Weighted clusters for a compass-type model on a bond-depleted pyrochlore lattice, K = (1, 0.4)

Spins 1/2 with Pauli matrices σ = (X, Y, Z) sit on an infinite pyrochlore lattice with 1/6 of its bonds removed. Its 3D cell has four sites (A1, A2, B1, B2), and B1(1,0,0) is B1 shifted by (1,0,0) cells. Each cell's ten bonds form two symmetry classes:
class 1, K₁ = 1: x-bonds A1–B1, A1–B1(1,0,0), A1–B2, A1–B2(0,1,0); y-bonds A2–B1, A2–B1(1,0,1), A2–B2, A2–B2(0,1,1) (making a connected net)
class 2, K₂ = 0.4: z-bonds A1–A2, A1–A2(0,0,−1) (making chains)
H = Σ K σᵞᵢσᵞⱼ counts each bond once. Here γ is the bond's own axis. Bound the ground-state energy per site, e.

Bounds are rounded outwards (lower ones down, upper ones up). Gaps and percentages come from the printed numbers.

Let k₁, k₂ be the means of ⟨σᵞσᵞ⟩ over each class. Then e = 2k₁ + 0.2 k₂. A symmetry that permutes the bonds' axes permutes X, Y and Z with them, by a rotation that includes time reversal if the permutation is odd. A site's half of its bonds splits by axis into anticommuting sums, with norms (2, 0.4) at A1 and (1, 1) at B1. Their squares add, so e ≥ −(1/2)√(2² + 0.4²) − (1/2)√(1² + 1²) ≥ −1.7270.

Any state bounds e from above. These repeat a unit along the given cell vectors, perhaps with commuting or disjoint gates on top, so that interval arithmetic can evaluate them on the infinite lattice.
optimized unit | repeated by | e ≤
four unentangled spins | (1,0,0) (0,1,0) (0,0,1) | −1.4142
four spins with 10 commuting gates exp(−iθSᶻSᶻ), one a bond, in local axes | (1,0,0) (0,1,0) (0,0,1) | −1.4212
one 16-site cluster | (1,0,2) (1,0,0) (1,−2,0) | −1.4196
one 16-site cluster joined by four 4-site gates | (1,0,2) (1,0,0) (1,−2,0) | −1.4215

For Anderson's cluster bound, spread one cell's total couplings, 8 for k₁ and 0.8 for k₂, over the matching terms in a cluster, to make an operator W. Averaged over its symmetry copies, ⟨W⟩ = 4e in the ground state, so e ≥ λ/4 for its lowest eigenvalue λ. The weights can be tuned, and other terms added with weights that cancel over equivalent places, since neither changes that average. These are six of 48 clusters tried with tuned weights, each the best trade-off of bound and simplicity in its size range, except III, picked as a weaker contrast:
I, a class-2 bond with two of its eight neighbours: A1, A2, B1, B2
II, A1 with its six neighbours: A1, A2, A2(0,0,−1), B1, B2, B1(1,0,0), B2(0,1,0)
III, A1 with two of its six neighbours and four further sites: A1, A2, A2(0,0,−1), B1(0,0,−1), B2(0,0,−1), B1(1,0,1), B2(0,1,1)
IV, B1 with its four neighbours and four further sites: B1, A1, A2, A1(−1,0,0), A2(−1,0,−1), A1(0,0,1), A2(−1,0,0), A2(0,0,−1), A1(−1,0,−1)
V, a class-2 bond with its eight neighbours: A1, A2, B1, B2, A1(0,0,1), A2(0,0,−1), B1(1,0,0), B2(0,1,0), B1(1,0,1), B2(0,1,1)
VI, A1 with its six neighbours and six further sites: A1, A2, A2(0,0,−1), A1(0,0,1), A1(0,0,−1), B1, B2, B1(1,0,0), B2(0,1,0), B1(0,0,−1), B2(0,0,−1), B1(1,0,1), B2(0,1,1)

The table has certified lower bounds on e, with the number of free weights in brackets. The gap is from a row's best bound to the best trial state's energy, relative to that energy's magnitude, 1.4215.
cluster | sites | bonds by class | equal weights | tuned weights | added pair terms | added four-site terms | gap | seconds
I | 4 | 4+1 | −1.4283 | none free | none free | none free | 0.48% | <0.1
II | 7 | 8+2 | −1.4261 | −1.4261 (1) | −1.4254 (5) | −1.4254 (11) | 0.27% | 0.5
III | 7 | 4+2 | −2.0100 | none free | −1.5178 (2) | none free | 6.8% | 0.3
IV | 9 | 4+6 | −1.4333 | −1.4252 (1) | −1.4252 (5) | not run | 0.26% | 0.2
V | 10 | 12+3 | −1.4248 | −1.4246 (3) | −1.4241 (15) | not run | 0.18% | 0.5
VI | 13 | 16+4 | −1.4243 | −1.4239 (4) | −1.4234 (38) | not run | 0.13% | 17
On VI, tuned weights close 14% of the gap from −1.4243 and added pair terms 18%. The 4 sites of I beat the 7 of III by 0.0895.

Number the sites of I from 1 to 4. Equal weights put 2 for k₁ on 1–3, 1–4, 2–3, 2–4; 0.8 for k₂ on 1–2. Interval Cholesky factorization proves W ≥ −5.7132, so e ≥ −1.4283.

The best lower bound is the table's entry for VI with added pair terms, whose certificate isn't printed. So −1.4234 ≤ e ≤ −1.4215. Diagonalizing 16 sites with periods (1,1,1) (1,−1,1) (1,−1,−1) gives an uncertified −1.4218.

Retuning cluster V, without added terms, at other values of K₂ gives these bounds, beside its uncertified means:
K₂ | e ≥ | k₁ | k₂
−0.2 | −1.4168 | −0.71 | 0.05
0 | −1.4143 | −0.71 | 0.00
0.2 | −1.4168 | −0.71 | −0.05
0.6 | −1.4376 | −0.70 | −0.16
0.8 | −1.4562 | −0.69 | −0.21
1.2 | −1.5099 | −0.66 | −0.32
Used as a trial state at another K₂, the original ground state has energy e + (0.5 k₂)(K₂ − 0.4), which can't be below that row's bound. Since e ≤ −1.4215, K₂ = 0.6 gives k₂ ≥ (−1.4376 + 1.4215)/0.1 ≥ −0.161 and K₂ = 0.2 gives k₂ ≤ (−1.4168 + 1.4215)/(−0.1) ≤ −0.047.